The one-dimensional soft-Coulomb model of [H–He–He–H]²⁺

Four electrons on a continuous line repel by w(r) = 1/√(r² + 1), in atomic units. Fixed nuclei of charges 1, 2, 2 and 1 at x = −4.25, −2.75, 0.25 and 4.25 attract each with v(x) = −1/√((x + 4.25)² + 1) − 2/√((x + 2.75)² + 1) − 2/√((x − 0.25)² + 1) − 1/√((x − 4.25)² + 1). E is the lowest singlet, and E′ the lowest triplet. Nuclear repulsion is not included.

Bounds, including those on v, orbital energies and Onsager's cost, are rounded outwards (lower ones down, upper ones up). Gaps and the percentage recovered come from the printed numbers.

Cutting the line at ±12 with Neumann conditions can only lower E, and v ≥ −0.568 outside. With one, two, three or four electrons out there, their repulsion dropped and the rest bounded as below, the energy is at least −7.001 − 0.568 = −7.569, −5.256 − 2 × 0.568 = −6.392, −2.914 − 3 × 0.568 = −4.618 or −4 × 0.568 = −2.272. So a lower bound for |x| < 12 holds on the whole line, up to −7.569.

At the nuclei, v(−4.25) = −1 − 2/√3.25 − 2/√21.25 − 1/√73.25 = −2.660, v(−2.75) = −1/√3.25 − 2 − 2/√10 − 1/√50 = −3.329, v(0.25) = −1/√21.25 − 2/√10 − 2 − 1/√17 = −3.092 and v(4.25) = −1/√73.25 − 2/√50 − 2/√17 − 1 = −1.885. Inside the cuts, orbitals 1 to 5 have energies of at least −2.914, −2.604, −2.106, −1.746, −1.533. Dropping w gives E ≥ −2 × 2.914 − 2 × 2.604 = −11.036.

Onsager: w is positive definite, so the four electrons with countercharges 0.6, 1.3, 1.4 and 0.4 at −4.25, −2.75, 0.25 and 4.25 have energy ≥ 0, self-terms included. In place of their repulsion, v becomes −0.4/√((x + 4.25)² + 1) − 0.7/√((x + 2.75)² + 1) − 0.6/√((x − 0.25)² + 1) − 0.6/√((x − 4.25)² + 1), at a cost of ½(4 + 0.6² + 1.3² + 1.4² + 0.4²)w(0) + 0.78w(1.5) + 1.82w(3) + 0.56w(4) + 0.84w(4.5) + 0.52w(7) + 0.24w(8.5) ≤ 5.513. The new levels inside the cuts give E ≥ −2 × 0.991 − 2 × 0.797 − 5.513 = −9.089, recovering 70% of w's effect (about 2.79).

A preliminary trial state gives E ≤ −8.24. Bazley's inequality w ≥ P[P(w + c)⁻¹P]⁻¹P − c holds for any projection P and shift c > 0. If P keeps the orbital products with energy under the cutoff −8.24 + 6c, all others stay at or above −8.24, and a finite matrix gives the bound. Projected singly, the pairs in the orbitals (1,1,2,2), even or odd under exchange, would trade means for harmonic means:
pair | number | ⟨w⟩ | 1/⟨1/(w + 0.02)⟩ − 0.02
(1,1) even | 1 | 0.678 | 0.581
(1,2) odd | 3 | 0.484 − 0.114 ≈ 0.370 | 0.330
(1,2) even | 1 | 0.484 + 0.114 ≈ 0.598 | 0.482
(2,2) even | 1 | 0.603 | 0.454
First order is about −11.036 + 0.678 + 3 × 0.370 + 0.598 + 0.603 ≈ −8.047. The cutoff −8.12 keeps 92 singlets and gives −8.264. The best trial state's main configurations in the first eight orbitals have these uncertified weights.
orbitals | energy | in that matrix's lowest state | in the best trial state
(1,1,2,2) | −2 × 2.914 − 2 × 2.604 = −11.036 | 0.7435 | 0.7356
(1,1,2,4) | −2 × 2.914 − 2.604 − 1.746 = −10.178 | 0.1333 | 0.1386
(1,2,2,3) | −2.914 − 2 × 2.604 − 2.106 = −10.228 | 0.0829 | 0.0814
(1,1,2,3) | −2 × 2.914 − 2.604 − 2.106 = −10.538 | 0.0182 | 0.0179
(1,2,2,5) | −2.914 − 2 × 2.604 − 1.533 = −9.655 | 0.0041 | 0.0044
(1,2,3,4) | −2.914 − 2.604 − 2.106 − 1.746 = −9.370 | 0.0035 | 0.0037
(1,1,3,3) | −2 × 2.914 − 2 × 2.106 = −10.040 | 0.0027 | 0.0031
all others | – | 0.0118 | 0.0153

Rayleigh–Ritz with walls at ±12 gives upper bounds, and gaps are relative to w's effect, 2.79.
c | cutoff | Neumann states | lower | upper | gap | time
0.02 | −8.12 | 92 | −8.264 | −8.244 | 0.72% | 70 ms
0.15 | −7.34 | 229 | −8.2542 | −8.2463 | 0.28% | 0.13 s
0.3 | −6.44 | 557 | −8.2505 | −8.2469 | 0.13% | 0.31 s
0.5 | −5.24 | 1451 | −8.2488 | −8.2473 | 0.054% | 1.7 s
At the fixed cutoff −6.44, c = 0.015 gives −8.2528, c = 0.15 gives −8.2514, c = 0.3 gives −8.2505 and c = 0.33 gives only the omitted states' −6.44 − 6 × 0.33 = −8.42. Altogether −8.2488 ≤ E ≤ −8.2473.

The same method encloses the other state.
state | bound without w (inside the cuts) | main orbitals and weight | lower | upper | minus E
lowest triplet | −10.538 | (1,1,2,4), 40% | −8.0486 | −8.0456 | [0.1987, 0.2032]

Moving the four nuclei gives:
spacings | nuclear repulsion | that plus E | E′ − E
0.5, 2, 3 | 5.5241 | [−4.0759, −4.0712] | [0.2317, 0.2409]
1, 2.5, 3.5 | 4.4689 | [−4.4088, −4.4048] | [0.2139, 0.2216]
1.5, 3, 4 | 3.69293 | [−4.5559, −4.5543] | [0.1987, 0.2032]
2, 3.5, 4.5 | 3.1325 | [−4.5920, −4.5864] | [0.1798, 0.1898]
3, 4.5, 5.5 | 2.3980 | [−4.5458, −4.5401] | [0.1489, 0.1602]
So along this path the total has a local minimum between (1.5, 3, 4) and (3, 4.5, 5.5).